Entropy of a three-state model with exclusions up to second neighbours on the square lattice

Each site of the infinite square lattice is in one of the states a, b, c. Nearest neighbours may not form the pairs bb or cc, and diagonal neighbours may not form the pairs bb, bc or cc, in either order. All allowed configurations have weight 1. Bound κ = lim Z^(1/N), where Z sums these weights on a rectangle of N sites with free boundaries. The entropy per site is ln κ.

Bounds are rounded outwards (lower ones down, upper ones up). Gaps and percentages come from the printed numbers.

Let λₙ and μₙ be the growth factors of Z per row on an open strip and on a cylinder, with rows of n sites. Building Z column by column instead uses a matrix S that is symmetric, because the weights are mirror symmetric. Rayleigh's principle for S, with half of a strip as trial vector, gives κ^(n−m) ≥ λₙ/λₘ for odd m < n, and tr Sⁿ gives κⁿ ≤ μₙ for even n (Calkin–Wilf).

Each growth factor is the top eigenvalue of a transfer matrix T. Rows equivalent under spatial symmetry or exchanging b with c form one class, as do those joined by a slash, which continue alike. Entry (i, j) sums the weights of all rows of class j that can follow one of class i. Rows that are forbidden, or that nothing can follow, are left out.

Strip of 1, on a, b: T = [1 2; 1 1], so λ₁ = 1 + √2 ≈ 2.4142.
Strip of 2, on aa, ab, bc: T = [1 4 2; 1 1 0; 1 0 0] has the characteristic factor x³ − 2x² − 5x + 2, so λ₂ ≈ 3.3234. Closing it changes nothing, so μ₂ = λ₂.
Strip of 3, on aaa, aab, aba, abc/bcb, bab, bac: T = [1 4 2 6 2 2; 1 3 0 0 1 1; 1 0 1 0 0 0; 1 0 0 0 0 0; 1 2 0 0 1 0; 1 2 0 0 0 1] maps (37, 21, 7, 6, 15, 15) to (231, 130, 44, 37, 94, 94), so 37/6 ≤ λ₃ ≤ 44/7. Numerically, λ₃ ≈ 6.2240.
Cylinder of 3, on aaa, aab, abc: T = [1 6 6; 1 1 0; 1 0 0] has the characteristic factor x³ − 2x² − 11x + 6, so μ₃ ≈ 4.2542.
Strip of 4, on aaaa, aaab, aaba, aabc, abab, abac, abca/abcb/bcbc, baab, baac, babc/bacb: T = [1 4 4 4 4 4 8 2 2 8; 1 3 2 2 1 1 0 1 1 2; 1 2 1 0 1 1 0 0 0 0; 1 2 0 0 0 0 0 0 0 0; 1 1 1 0 1 0 0 0 0 0; 1 1 1 0 0 1 0 0 0 0; 1 0 0 0 0 0 0 0 0 0; 1 2 0 0 0 0 0 1 0 0; 1 2 0 0 0 0 0 0 1 0; 1 1 0 0 0 0 0 0 0 0] maps (39, 19, 11, 8, 8, 8, 4, 9, 9, 6) to (371, 180, 104, 77, 77, 77, 39, 86, 86, 58), so 104/11 ≤ λ₄ ≤ 39/4. Numerically, λ₄ ≈ 9.5315.
Cylinder of 4, on aaaa, aaab, aabc/abcb/bcbc, abab, abac: T = [1 8 18 4 4; 1 3 0 1 1; 1 0 0 0 0; 1 2 0 1 0; 1 2 0 0 1] maps (54, 17, 7, 13, 13) to (420, 131, 54, 101, 101), so 131/17 ≤ μ₄ ≤ 420/54. Numerically, μ₄ ≈ 7.7466.
Cylinder of 6, on aaaaaa, aaaaab, aaaabc, aaabab, aaabac, aaabcb, aabaab, aabaac, aababc/aabacb/ababcb/abacbc, aabcbc/abcabc/abcacb/abcbcb/bcbcbc, ababab, ababac: T = [1 12 12 12 12 12 6 6 72 38 4 12; 1 7 4 4 4 2 1 1 6 0 1 3; 1 4 2 0 0 0 0 0 0 0 0 0; 1 4 0 3 2 0 0 0 0 0 1 1; 1 4 0 2 3 0 0 0 0 0 0 2; 1 2 0 0 0 0 0 0 0 0 0 0; 1 2 0 0 0 0 1 0 0 0 0 0; 1 2 0 0 0 0 0 1 0 0 0 0; 1 1 0 0 0 0 0 0 0 0 0 0; 1 0 0 0 0 0 0 0 0 0 0 0; 1 3 0 3 0 0 0 0 0 0 1 0; 1 3 0 1 2 0 0 0 0 0 0 1] maps (267, 80, 32, 43, 43, 21, 22, 22, 17, 13, 33, 33) to (5405, 1619, 651, 868, 868, 427, 449, 449, 347, 267, 669, 669), so 868/43 ≤ μ₆ ≤ 267/13. Numerically, μ₆ ≈ 20.265.

Each eigenvalue lies between a Rayleigh quotient and the largest ratio (Tv)ᵢ/vᵢ of a positive vector (Collatz–Wielandt), and what follows uses those enclosures unrounded, or the exact values. The table takes the best m, and gives the least gap so far in ln κ over the entropy, Δ ≈ 0.499 per site.
n | m | κ ≥ | κ ≤ | gap/Δ | time
2 | 1 | 1.3765 | 1.8231 | 56% | <0.01 s
3 | 1 | 1.6056 | – | 25% | <0.01 s
4 | 1 | 1.5805 | 1.6684 | 7.7% | <0.01 s
5 | 3 | 1.6282 | – | 4.9% | <0.01 s
6 | 3 | 1.6180 | 1.6512 | 2.8% | <0.01 s
7 | 5 | 1.6387 | – | 1.5% | <0.01 s
8 | 5 | 1.6346 | 1.6481 | 1.1% | 0.05 s
9 | 7 | 1.6434 | – | 0.57% | 0.05 s
10 | 7 | 1.6418 | 1.6474 | 0.49% | 0.8 s
11 | 9 | 1.6455 | – | 0.23% | 0.9 s
12 | 9 | 1.64487 | 1.64715 | 0.20% | 8 s

Parity matters here: λ₃/λ₂ = 1.873 exceeds κ and μ₃^(1/3) = 1.620 is below κ. The trial vector may also weight the states a, b, c along each side of the strip: (2, 1, 1) lifts √(λ₃/λ₁) from 1.6056 to 1.6386, and (5, 2, 2) lifts √(λ₅/λ₃) from 1.62820 to 1.64672.

Altogether 1.64672 ≤ κ ≤ 1.64715, so 0.49878 ≤ ln κ ≤ 0.49905. Averaging each interaction independently, like Pauling, gives κ ≈ 3 × (7/9)² × 25/81 = 0.56013, whose logarithm lies 216% of Δ below the lower bound.